A lower bound from an effective Hamiltonian: two C–C π bonds and one C–F σ bond of fluoroacetylene with its C2–F bond stretched to 1.80 Å

Fluoroacetylene (C₂HF, SMILES C#CF, with its heavy atoms numbered from the left), with its C2–F bond stretched from 1.28 to 1.80 Å. It lies along z. Bond lengths in Å: C1–C2 1.19. We keep 6 electrons in 6 localized RHF/cc-pVDZ orbitals, and freeze the other 16. Filled in the mean field: 1 = σ(C2–F), 2 = πx(C1–C2), 3 = πy(C1–C2). Empty: 4 = πx*(C1–C2), 5 = πy*(C1–C2), 6 = σ*(C2–F).
H = Σ h_pq E_pq + ½ Σ (pq|rs) (E_pq E_rs − δ_qr E_ps), where E_pq = a†_p↑ a_q↑ + a†_p↓ a_q↓. It is defined by these rounded integrals, in millihartree, with h_pq = h_qp and (pq|rs) = (qp|rs) = (rs|pq). Any others are small, and are set to zero.
h11 = −2620, h22 = −2445, h33 = −2445, h44 = −2117, h55 = −2117, h66 = −2343, h16 = −243, h24 = 183, h35 = 183
(11|11) = 680, (11|22) = 305, (11|33) = 305, (11|44) = 328, (11|55) = 328, (11|66) = 622, (22|22) = 493, (22|33) = 453, (22|44) = 491, (22|55) = 456, (22|66) = 364, (33|33) = 493, (33|44) = 456, (33|55) = 491, (33|66) = 364, (44|44) = 518, (44|55) = 477, (44|66) = 391, (55|55) = 518, (55|66) = 391, (66|66) = 637
(12|12) = 9, (13|13) = 9, (14|14) = 16, (15|15) = 16, (16|16) = 215, (23|23) = 20, (24|24) = 137, (25|25) = 14, (26|26) = 15, (34|34) = 14, (35|35) = 137, (36|36) = 15, (45|45) = 20, (46|46) = 28, (56|56) = 28
(11|16) = −103, (11|24) = −90, (11|35) = −90, (22|16) = 92, (22|24) = −6, (22|35) = −5, (33|16) = 92, (33|24) = −5, (33|35) = −6, (44|16) = 100, (55|16) = 100, (66|16) = −15, (66|24) = −114, (66|35) = −114
(12|14) = −10, (12|26) = 11, (12|46) = −14, (13|15) = −10, (13|36) = 11, (13|56) = −14, (14|26) = −14, (14|46) = 20, (15|36) = −14, (15|56) = 20, (16|24) = −39, (16|35) = −39, (23|45) = 18, (24|35) = 110, (25|34) = 14, (26|46) = −19, (36|56) = −19

The aim is a lower bound on the lowest singlet level of one symmetry from a small matrix. The search is for the few configurations that have to be treated exactly. The exact low levels and their states were computed first, by diagonalization. No proof relies on them, but they were used to pose the problem, and help to choose the symmetry, where to start, which bounds to try or keep and when to stop. A ket such as |22u0d0⟩ is the normalized, spin-adapted configuration with those occupations n1, n2, …, where u and d are single electrons that raise and lower the running spin by ½ (Condon–Shortley phases, creators in orbital order). Numbers are shown rounded, so 0.00 need not be exactly zero, and bounds are rounded outwards. Any number whose inputs aren't all shown comes from unrounded values, and a list of the lowest or largest may stop within a tie.

Setting up
Every term of H conserves the parity of n2 + n4 and of n3 + n5. E₁ ≤ E₂ ≤ … are the levels of H on the 55 singlet configurations of 6 electrons with n2 + n4 even and n3 + n5 even.
Measure energies from ⟨222000|H|222000⟩ = 2h11 + 2h22 + 2h33 + (11|11) + (22|22) + (33|33) + 4(11|22) + 4(11|33) + 4(22|33) − 2(12|12) − 2(13|13) − 2(23|23) = −2·2620 − 2·2445 − 2·2445 + 680 + 493 + 493 + 4·305 + 4·305 + 4·453 − 2·9 − 2·9 − 2·20 = −9178. The mean field of |222000⟩, F_pq = h_pq + Σ_r n_r [(pq|rr) − ½(pr|rq)], has F11 = −738, F22 = −465, F33 = −465, F44 = 266, F55 = 266 and F66 = 112, with the rest at most 3 in size.
The lowest diagonal energies:
  |222000⟩ at 0
  ⟨22u0d0|H|22u0d0⟩ = F55 − F33 − (33|55) + 2(35|35) = 266 + 465 − 491 + 2·137 = 514 (πy → πy*)
  ⟨2u2d00|H|2u2d00⟩ = F44 − F22 − (22|44) + 2(24|24) = 266 + 465 − 491 + 2·137 = 514 (πx → πx*)
  |u2200d⟩ at 658, |220200⟩ at 677, |202020⟩ at 677

Round 1
Gershgorin's theorem, with positive weights w, comes from a square (w_g c_f ± w_f c_g)² in the amplitudes of each two coupled configurations. Outside a chosen model space, it puts H above the diagonal matrix G_f = H_ff − R_f/w_f, with R_f = Σ |H_fg| w_g over the others outside. If the model space has m configurations, then by min-max level m + 1 is at least the lowest row G_f.
Take |222000⟩ as the model space. To reach a target t, start at w = 1 and keep raising each weight to the first whole number above R_f/(H_ff − t).
Take the target t = −180, the best for the fold below of ten that were tried, each raised by bisection as far as limited weights allow. 12 rows fall short, the worst needing 1123/694 = 1.6 for |22u0d0⟩, 1123/694 = 1.6 for |2u2d00⟩ and 1301/838 = 1.6 for |u2200d⟩. The weights settle at 8 for |22u0d0⟩, |2u2d00⟩ and |u2200d⟩; 2 to 6 for 37 more; 1 elsewhere. For example:
  |22u0d0⟩: 514 − (202·8 to |2u2d00⟩ + 215·4 to |02u0d2⟩ + 3043 to 18 others)/8 = −176
Let i and j run over a model space, and on the span of the other configurations let H be at least a diagonal matrix with entries b_f > e. Completing the square in their amplitudes folds them into the effective Hamiltonian M_ij = H_ij − Σ_f H_if H_fj/(b_f − e) (Löwdin's partitioning). As H − e has no more negative eigenvalues than M − e, and M falls as e rises, level k is at least the lesser of e and M's k-th eigenvalue.
Fold into |222000⟩, with b_f = G_f and e = −429. This e is a round value near the best one, which was found numerically. The largest terms:
  |220020⟩: coupling 137; H_ff = 783, b_f − e = 317
  |2uudd0⟩: coupling −166; H_ff = 911, b_f − e = 375
  |202200⟩: coupling 137; H_ff = 783, b_f − e = 317
  |022002⟩: coupling 215; H_ff = 959, b_f − e = 290
Then:
  M11 = 0 − 215²/290 − 166²/375 − 137²/317 − … = −430.02
So E₁ ≥ −430.1.
A configuration with the coupling v to M's eigenvector costs the bound v²/(b_f − e), against a second-order estimate of v²/(H_ff − e). Moving it into the model space should save about the difference, but moving in a low configuration may instead raise every b_f.
Candidates:
  |22u0d0⟩: H_ff = 514, v = −4.2, cost 0.071, estimate 0.019
  |220020⟩: H_ff = 783, v = 137, cost 59, estimate 15
  |2u2d00⟩: H_ff = 514, v = −4.2, cost 0.071, estimate 0.019
  |2uudd0⟩: H_ff = 911, v = −166, cost 74, estimate 21
  |022002⟩: H_ff = 959, v = 215, cost 159, estimate 33
Moving in each pair, with a new scan of the targets for each:
  |22u0d0⟩ and |220020⟩, with t = −110: E₁ ≥ −365
  |22u0d0⟩ and |2u2d00⟩, with t = −90: E₁ ≥ −390
  |22u0d0⟩ and |2uudd0⟩, with t = −80: E₁ ≥ −317
  |22u0d0⟩ and |022002⟩, with t = −90: E₁ ≥ −342
  |220020⟩ and |2u2d00⟩, with t = 0.2 H_ff − 230: E₁ ≥ −374
  |220020⟩ and |2uudd0⟩, with t = −170: E₁ ≥ −315
  |220020⟩ and |022002⟩, with t = −170: E₁ ≥ −339
  |2u2d00⟩ and |2uudd0⟩, with t = −80: E₁ ≥ −317
  |2u2d00⟩ and |022002⟩, with t = −90: E₁ ≥ −342
  |2uudd0⟩ and |022002⟩, with t = −140: E₁ ≥ −306

Round 2
Take |222000⟩, |2uudd0⟩ and |022002⟩ as the model space.
Take the target t = −140. 10 rows fall short, the worst needing 1121/654 = 1.7 for |22u0d0⟩, 1121/654 = 1.7 for |2u2d00⟩ and 1177/798 = 1.5 for |u2200d⟩. The weights settle at 8 for |22u0d0⟩ and |2u2d00⟩; 6 for |u2200d⟩; 5 for |uuuddd⟩; 2 to 4 for 32 more; 1 elsewhere. For example:
  |22u0d0⟩: 514 − (202·8 to |2u2d00⟩ + 215·4 to |02u0d2⟩ + 2729 to 17 others)/8 = −137
Fold into |222000⟩, |2uudd0⟩ and |022002⟩, with b_f = G_f and e = −306. The largest terms:
  |220020⟩: couplings 137, −191, 0; H_ff = 783, b_f − e = 358
  |2udud0⟩: couplings −124, 213, 0; H_ff = 689, b_f − e = 190
  |202200⟩: couplings 137, −191, 0; H_ff = 783, b_f − e = 358
  |u2200d⟩: couplings 0, 0, 124; H_ff = 658, b_f − e = 170
  |0uudd2⟩: couplings 0, 215, −166; H_ff = 1874, b_f − e = 190
Then:
  M11 = 0 − 124²/190 − 137²/358 − 137²/358 − … = −232.7
  M22 = 911 − 215²/190 − 213²/190 − 191²/358 − … = 77.3
  M33 = 959 − 166²/190 − 124²/170 − 124²/349 − … = 573.4
  M12 = −166.3 + 124·213/190 + 137·191/358 + 137·191/358 + … = 151.5
  M23 = 0 + 215·166/190 + 44.5·68/225 + 44.5·68/239 + … = 218.3
M's lower triangle:
  |222000⟩: −232.75
  |2uudd0⟩: 151.5, 77.3
  |022002⟩: 182.4, 218.3, 573.4
Its eigenvalues are −305.0, 13.4 and 709.6. So E₁ ≥ −306.
The eigenvector for E₁ is (0.94, −0.31, −0.12). Candidates:
  |22u0d0⟩: H_ff = 514, v = −3.3, cost 0.063, estimate 0.013
  |220020⟩: H_ff = 783, v = 188, cost 98, estimate 32
  |2u2d00⟩: H_ff = 514, v = −3.3, cost 0.063, estimate 0.013
  |2udud0⟩: H_ff = 689, v = −182, cost 175, estimate 33
  |202200⟩: H_ff = 783, v = 188, cost 98, estimate 32
Moving in each pair, with a new scan of the targets for each:
  |22u0d0⟩ and |220020⟩, with t = −30: E₁ ≥ −231
  |22u0d0⟩ and |2u2d00⟩, with t = −10: E₁ ≥ −240
  |22u0d0⟩ and |2udud0⟩, with t = −30: E₁ ≥ −195
  |22u0d0⟩ and |202200⟩, with t = −30: E₁ ≥ −222
  |220020⟩ and |2u2d00⟩, with t = −30: E₁ ≥ −222
  |220020⟩ and |2udud0⟩, with t = −140: E₁ ≥ −234
  |220020⟩ and |202200⟩, with t = −140: E₁ ≥ −234
  |2u2d00⟩ and |2udud0⟩, with t = −30: E₁ ≥ −195
  |2u2d00⟩ and |202200⟩, with t = −30: E₁ ≥ −231
  |2udud0⟩ and |202200⟩, with t = −140: E₁ ≥ −234

Round 3
Take |222000⟩, |2uudd0⟩, |022002⟩, |2u2d00⟩ and |2udud0⟩ as the model space.
Take the target t = −30. Nine rows fall short, the worst needing 917/544 = 1.7 for |22u0d0⟩, 1113/688 = 1.6 for |u2200d⟩ and 1010/730.5 = 1.4 for |u2d0ud⟩. The weights settle at 7 for |22u0d0⟩, |u2200d⟩ and |u2d0ud⟩; 6 for |ud2u0d⟩, |u2u0dd⟩ and |uu2d0d⟩; 2 to 5 for 30 more; 1 elsewhere. For example:
  |22u0d0⟩: 514 − (215·4 to |02u0d2⟩ + 206·3 to |2u0d20⟩ + 2004 to 15 others)/7 = 17
Fold into |222000⟩, |2uudd0⟩, |022002⟩, |2u2d00⟩ and |2udud0⟩, with b_f = G_f and e = −195. The largest terms:
  |22u0d0⟩: couplings −4.2, −2.4, 0, 202, −1.4; H_ff = 514, b_f − e = 212
  |220020⟩: couplings 137, −191, 0, 0, −74; H_ff = 783, b_f − e = 408
  |202200⟩: couplings 137, −191, 0, 4.2, −74; H_ff = 783, b_f − e = 425
  |020022⟩: couplings 0, 0, 137, 0, 0; H_ff = 1746, b_f − e = 174
  |0u2d02⟩: couplings 0, 0, −59, 215, 0; H_ff = 1475, b_f − e = 277
  |0uudd2⟩: couplings 0, 215, −166, 0, 0; H_ff = 1874, b_f − e = 456
Then:
  M11 = 0 − 137²/408 − 137²/425 − 53²/178 − … = −139.1
  M22 = 911 − 215²/456 − 191²/408 − 191²/425 − … = 540.2
  M33 = 959 − 137²/174 − 124²/186 − 137²/293 − … = 544.5
  M44 = 514 − 202²/212 − 215²/277 − 206²/465 − … = −70.7
  M12 = −166.3 + 137·191/408 + 137·191/425 + 43·44.5/171 + … = −6.6
M's lower triangle:
  |222000⟩: −139.1
  |2uudd0⟩: −6.6, 540.2
  |022002⟩: 178.0, 112.34, 544.5
  |2u2d00⟩: 2.7, 5.5, 89.7, −70.7
  |2udud0⟩: −59.6, 87.2, 63.05, 4.5, 552.3
Its eigenvalues are −193.9, −79.1, 438.1, 529.6 and 732.6. So E₁ ≥ −195.

A trial state for E₁
Let ψ be the normalized lowest state in a trial space of selected configurations, with the mean μ (an upper bound), the residual r = (H − μ)ψ and the variance σ² = |r|². Select |222000⟩, |2uudd0⟩, |022002⟩, |2u2d00⟩ and |2udud0⟩. Then μ = −82.97 and σ² = 35200. Here ψ = 0.96|222000⟩ − 0.20|022002⟩ + 0.14|2uudd0⟩ + 0.12|2udud0⟩ + 0.01|2u2d00⟩.
The largest |r| are 97 on |202200⟩, 97 on |220020⟩ and 62 on |0uudd2⟩. Totals above each cut:
  above 50: three configurations, gain 24, share 65%
  above 30: seven configurations, gain 31, share 87%
  above 20: 10 configurations, gain 32, share 93%
Here the gains are second-order estimates, and the shares are parts of |r|². Add all above 30, and then any whose new residuals are above it, which takes the trial space from five to 14 configurations. Then μ = −118.58 and σ² = 3570.

Result
So E₁ lies in [−195, −118.5], a window of 76.5. Diagonalization gives E₁ = −121.6 and E₂ = 254 (computed).

A second case: one C≡C bond of fluoroacetylene with its C1–C2 bond stretched to 1.40 Å

Fluoroacetylene (C₂HF, SMILES C#CF, with its heavy atoms numbered from the left), with its C1–C2 bond stretched from 1.19 to 1.40 Å. It lies along z. We keep 6 electrons in 6 localized RHF/cc-pVDZ orbitals, and freeze the other 16. Filled in the mean field: 1 = σ(C1–C2), 2 = πx(C1–C2), 3 = πy(C1–C2). Empty: 4 = πx*(C1–C2), 5 = πy*(C1–C2), 6 = σ*(C1–C2).
Now H has these integrals:
h11 = −3500, h22 = −2605, h33 = −2605, h44 = −2372, h55 = −2372, h66 = −2413, h16 = 3, h24 = 33, h35 = 33
(11|11) = 694, (11|22) = 506, (11|33) = 506, (11|44) = 501, (11|55) = 501, (11|66) = 676, (22|22) = 453, (22|33) = 417, (22|44) = 459, (22|55) = 426, (22|66) = 514, (33|33) = 453, (33|44) = 426, (33|55) = 459, (33|66) = 514, (44|44) = 492, (44|55) = 454, (44|66) = 529, (55|55) = 492, (55|66) = 529, (66|66) = 711
(12|12) = 74, (13|13) = 74, (14|14) = 32, (15|15) = 32, (16|16) = 146, (23|23) = 18, (24|24) = 139, (25|25) = 13, (26|26) = 34, (34|34) = 13, (35|35) = 139, (36|36) = 34, (45|45) = 19, (46|46) = 48, (56|56) = 48
(11|16) = −12, (11|24) = −21, (11|35) = −21, (22|16) = 2, (33|16) = 2, (44|16) = −11, (44|24) = −16, (44|35) = −13, (55|16) = −11, (55|24) = −13, (55|35) = −16, (66|16) = 16, (66|24) = 4, (66|35) = 4
(12|14) = −11, (12|46) = 55, (13|15) = −11, (13|56) = 55, (14|26) = 31, (14|46) = −8, (15|36) = 31, (15|56) = −8, (16|24) = 109, (16|35) = 109, (23|45) = 16, (24|35) = 112, (25|34) = 13

The aim is a lower bound on the lowest singlet level of one symmetry from a small matrix. The search is for the few configurations that have to be treated exactly. Again the exact levels and states were used to pose the problem, and help to choose the symmetry, where to start, which bounds to try or keep and when to stop.

Setting up
Every term of H conserves the parity of n2 + n4 and of n3 + n5. E₁ ≤ E₂ ≤ … are the levels of H on the 55 singlet configurations of 6 electrons with n2 + n4 even and n3 + n5 even.
Measure energies from ⟨222000|H|222000⟩ = 2h11 + 2h22 + 2h33 + (11|11) + (22|22) + (33|33) + 4(11|22) + 4(11|33) + 4(22|33) − 2(12|12) − 2(13|13) − 2(23|23) = −2·3500 − 2·2605 − 2·2605 + 694 + 453 + 453 + 4·506 + 4·506 + 4·417 − 2·74 − 2·74 − 2·18 = −10436. The mean field of |222000⟩ has F11 = −930, F22 = −398, F33 = −398, F44 = 216, F55 = 216 and F66 = 781, with the rest at most 2 in size.
The lowest diagonal energies:
  |222000⟩ at 0
  ⟨22u0d0|H|22u0d0⟩ = F55 − F33 − (33|55) + 2(35|35) = 216 + 398 − 459 + 2·139 = 433 (πy → πy*)
  ⟨2u2d00|H|2u2d00⟩ = F44 − F22 − (22|44) + 2(24|24) = 216 + 398 − 459 + 2·139 = 433 (πx → πx*)
  |220200⟩ at 495, |202020⟩ at 495, |2udud0⟩ at 518

Round 1
Take |222000⟩ as the model space.
Take the target t = 0.2 H_ff − 440, the best for the fold below of ten that were tried, each raised by bisection as far as limited weights allow. 13 rows fall short, the worst needing 1608/786 = 2.0 for |22u0d0⟩, 1608/786 = 2.0 for |2u2d00⟩ and 1992/1038 = 1.9 for |2uudd0⟩. The weights settle at 33 for |22u0d0⟩ and |2u2d00⟩; 24 for |2uudd0⟩; 21 for |2u0d20⟩ and |20u2d0⟩; 20 for |2udud0⟩; 2 to 17 for 46 more; 1 elsewhere. For example:
  |22u0d0⟩: 433 − (208·33 to |2u2d00⟩ + 211·21 to |2u0d20⟩ + 14491 to 17 others)/33 = −348
Fold into |222000⟩, with b_f = 0.2 H_ff − 440 and e = −560. This e is a round value near the best one, which was found numerically. The largest terms:
  |220020⟩: coupling 139; H_ff = 615, b_f − e = 243
  |2uudd0⟩: coupling −171; H_ff = 748, b_f − e = 270
  |2udud0⟩: coupling −125; H_ff = 518, b_f − e = 224
  |202200⟩: coupling 139; H_ff = 615, b_f − e = 243
Then:
  M11 = 0 − 171²/270 − 139²/243 − 139²/243 − … = −560.6
So E₁ ≥ −560.6.
Candidates:
  |22u0d0⟩: H_ff = 433, v = 2.8, cost 0.039, estimate 0.008
  |220020⟩: H_ff = 615, v = 139, cost 80, estimate 16
  |2u2d00⟩: H_ff = 433, v = 2.8, cost 0.039, estimate 0.008
  |2uudd0⟩: H_ff = 748, v = −171, cost 109, estimate 22
  |202200⟩: H_ff = 615, v = 139, cost 80, estimate 16
Moving in each pair, with a new scan of the targets for each:
  |22u0d0⟩ and |220020⟩, with t = 0.2 H_ff − 270: E₁ ≥ −433
  |22u0d0⟩ and |2u2d00⟩, with t = 0.2 H_ff − 330: E₁ ≥ −494
  |22u0d0⟩ and |2uudd0⟩, with t = −100: E₁ ≥ −373
  |22u0d0⟩ and |202200⟩, with t = 0.2 H_ff − 260: E₁ ≥ −428
  |220020⟩ and |2u2d00⟩, with t = 0.2 H_ff − 260: E₁ ≥ −428
  |220020⟩ and |2uudd0⟩, with t = −310: E₁ ≥ −428
  |220020⟩ and |202200⟩, with t = −310: E₁ ≥ −428
  |2u2d00⟩ and |2uudd0⟩, with t = −100: E₁ ≥ −372
  |2u2d00⟩ and |202200⟩, with t = 0.2 H_ff − 270: E₁ ≥ −433
  |2uudd0⟩ and |202200⟩, with t = −310: E₁ ≥ −428

Round 2
Take |222000⟩, |2u2d00⟩ and |2uudd0⟩ as the model space.
Take the target t = −100. 10 rows fall short, the worst needing 1386/533 = 2.6 for |22u0d0⟩, 1046/618 = 1.7 for |2udud0⟩ and 1136/715 = 1.6 for |220020⟩. The weights settle at 8 for |22u0d0⟩; 5 for |2udud0⟩ and |2u0d20⟩; 4 for |220020⟩, |202200⟩ and |20u2d0⟩; 2 to 3 for 21 more; 1 elsewhere. For example:
  |22u0d0⟩: 433 − (211·5 to |2u0d20⟩ + 187·3 to |u2002d⟩ + 2516 to 15 others)/8 = −83.5
Fold into |222000⟩, |2u2d00⟩ and |2uudd0⟩, with b_f = G_f and e = −372. The largest terms:
  |22u0d0⟩: couplings 2.8, 208, 13; H_ff = 433, b_f − e = 288
  |220020⟩: couplings 139, 0, −194; H_ff = 615, b_f − e = 299
  |2udud0⟩: couplings −125, 7.8, 218; H_ff = 518, b_f − e = 349
  |202200⟩: couplings 139, −20, −194; H_ff = 615, b_f − e = 354
  |20u2d0⟩: couplings 0, 211, 33; H_ff = 1075, b_f − e = 343
Then:
  M11 = 0 − 139²/299 − 139²/354 − 125²/349 − … = −315.0
  M22 = 433 − 208²/288 − 211²/343 − 163²/398 − … = −141.1
  M33 = 748 − 218²/349 − 194²/299 − 194²/354 − … = 75.0
  M13 = −171.5 + 139·194/299 + 125·218/349 + 139·194/354 + … = 148.8
  M23 = 13.5 − 211·33/343 − 20·194/354 − 139·33/458 + … = −56.0
M's lower triangle:
  |222000⟩: −315.04
  |2u2d00⟩: 15.45, −141.08
  |2uudd0⟩: 148.79, −56.0, 74.95
Its eigenvalues are −370.05, −144.8 and 133.7. So E₁ ≥ −372.
The eigenvector for E₁ is (0.93, −0.14, −0.33). Candidates:
  |22u0d0⟩: H_ff = 433, v = −31.7, cost 3.5, estimate 1.25
  |220020⟩: H_ff = 615, v = 194, cost 126, estimate 38
  |2udud0⟩: H_ff = 518, v = −189.8, cost 103, estimate 40.5
  |2u0d20⟩: H_ff = 1075, v = −31, cost 2.1, estimate 0.66
  |202200⟩: H_ff = 615, v = 197, cost 109, estimate 39
Moving in each pair, with a new scan of the targets for each:
  |22u0d0⟩ and |220020⟩, with t = 0.2 H_ff + 10: E₁ ≥ −269
  |22u0d0⟩ and |2udud0⟩, with t = 190: E₁ ≥ −244
  |22u0d0⟩ and |2u0d20⟩, with t = 0.2 H_ff − 40: E₁ ≥ −327
  |22u0d0⟩ and |202200⟩, with t = 0.2 H_ff + 10: E₁ ≥ −269
  |220020⟩ and |2udud0⟩, with t = −70: E₁ ≥ −280
  |220020⟩ and |2u0d20⟩, with t = 0.2 H_ff − 30: E₁ ≥ −284
  |220020⟩ and |202200⟩, with t = −80: E₁ ≥ −277
  |2udud0⟩ and |2u0d20⟩, with t = 30: E₁ ≥ −270
  |2udud0⟩ and |202200⟩, with t = −80: E₁ ≥ −276
  |2u0d20⟩ and |202200⟩, with t = 30: E₁ ≥ −287

Round 3
Take |222000⟩, |2u2d00⟩, |2uudd0⟩, |22u0d0⟩ and |2udud0⟩ as the model space.
Take the target t = 190. 11 rows fall short, the worst needing 1036/425 = 2.4 for |220020⟩, 1036/425 = 2.4 for |202200⟩ and 1294/885 = 1.5 for |2u0d20⟩. The weights settle at 7 for |220020⟩ and |202200⟩; 4 for |2u0d20⟩, |20u2d0⟩, |200220⟩, |u2u0dd⟩ and |uu2d0d⟩; 2 to 3 for 30 more; 1 elsewhere. For example:
  |220020⟩: 615 − (189·4 to |u2u0dd⟩ + 139·4 to |200220⟩ + 1591 to 12 others)/7 = 200
Fold into |222000⟩, |2u2d00⟩, |2uudd0⟩, |22u0d0⟩ and |2udud0⟩, with b_f = G_f and e = −244. The largest terms:
  |220020⟩: couplings 139, 0, −194, −20, −80; H_ff = 615, b_f − e = 444
  |2u0d20⟩: couplings 0, 139, 33, 211, 19; H_ff = 1075, b_f − e = 486
  |202200⟩: couplings 139, −20, −194, 0, −80; H_ff = 615, b_f − e = 444
  |20u2d0⟩: couplings 0, 211, 33, 139, 19; H_ff = 1075, b_f − e = 486
  |200220⟩: couplings 0, 0, −171, 0, −125; H_ff = 1284, b_f − e = 501
  |u2200d⟩: couplings −1.4, 163, 0, 163, 0; H_ff = 1327, b_f − e = 637
Then:
  M11 = 0 − 139²/444 − 139²/444 − 135²/518 − … = −238.1
  M22 = 433 − 211²/486 − 187²/439 − 163²/637 − … = 97.3
  M33 = 748 − 194²/444 − 194²/444 − 171²/501 − … = 339.7
  M44 = 433 − 211²/486 − 187²/439 − 163²/637 − … = 99.0
  M24 = 208 − 139·211/486 − 211·139/486 − 163·163/637 + … = −12.6
M's lower triangle:
  |222000⟩: −238.08
  |2u2d00⟩: 13.7, 97.3
  |2uudd0⟩: 40.1, −30.0, 339.7
  |22u0d0⟩: 13.7, −12.6, −29.9, 99.0
  |2udud0⟩: −27.3, −15.1, 14.8, −15.0, 376.1
Its eigenvalues are −243.5, 79.2, 110.8, 341.8 and 385.8. So E₁ ≥ −244.

A trial state for E₁
Select |222000⟩, |2u2d00⟩, |2uudd0⟩, |22u0d0⟩ and |2udud0⟩. Then μ = −49.0 and σ² = 97300. Here ψ = 0.97|222000⟩ + 0.17|2uudd0⟩ + 0.15|2udud0⟩ − 0.01|2u2d00⟩ − 0.01|22u0d0⟩.
The largest |r| are 142 on |022002⟩, 121 on |u2d0ud⟩ and 121 on |ud2u0d⟩. Totals above each cut:
  above 100: three configurations, gain 27, share 51%
  above 50: seven configurations, gain 63, share 88%
  above 30: 14 configurations, gain 68, share 97%
Add all above 50, and then any whose new residuals are above it, which takes the trial space from five to 17 configurations. Then μ = −114.89 and σ² = 9440.

Result
So E₁ lies in [−244, −114.8], a window of 129.2. Diagonalization gives E₁ = −119.0 and E₂ = 189 (computed).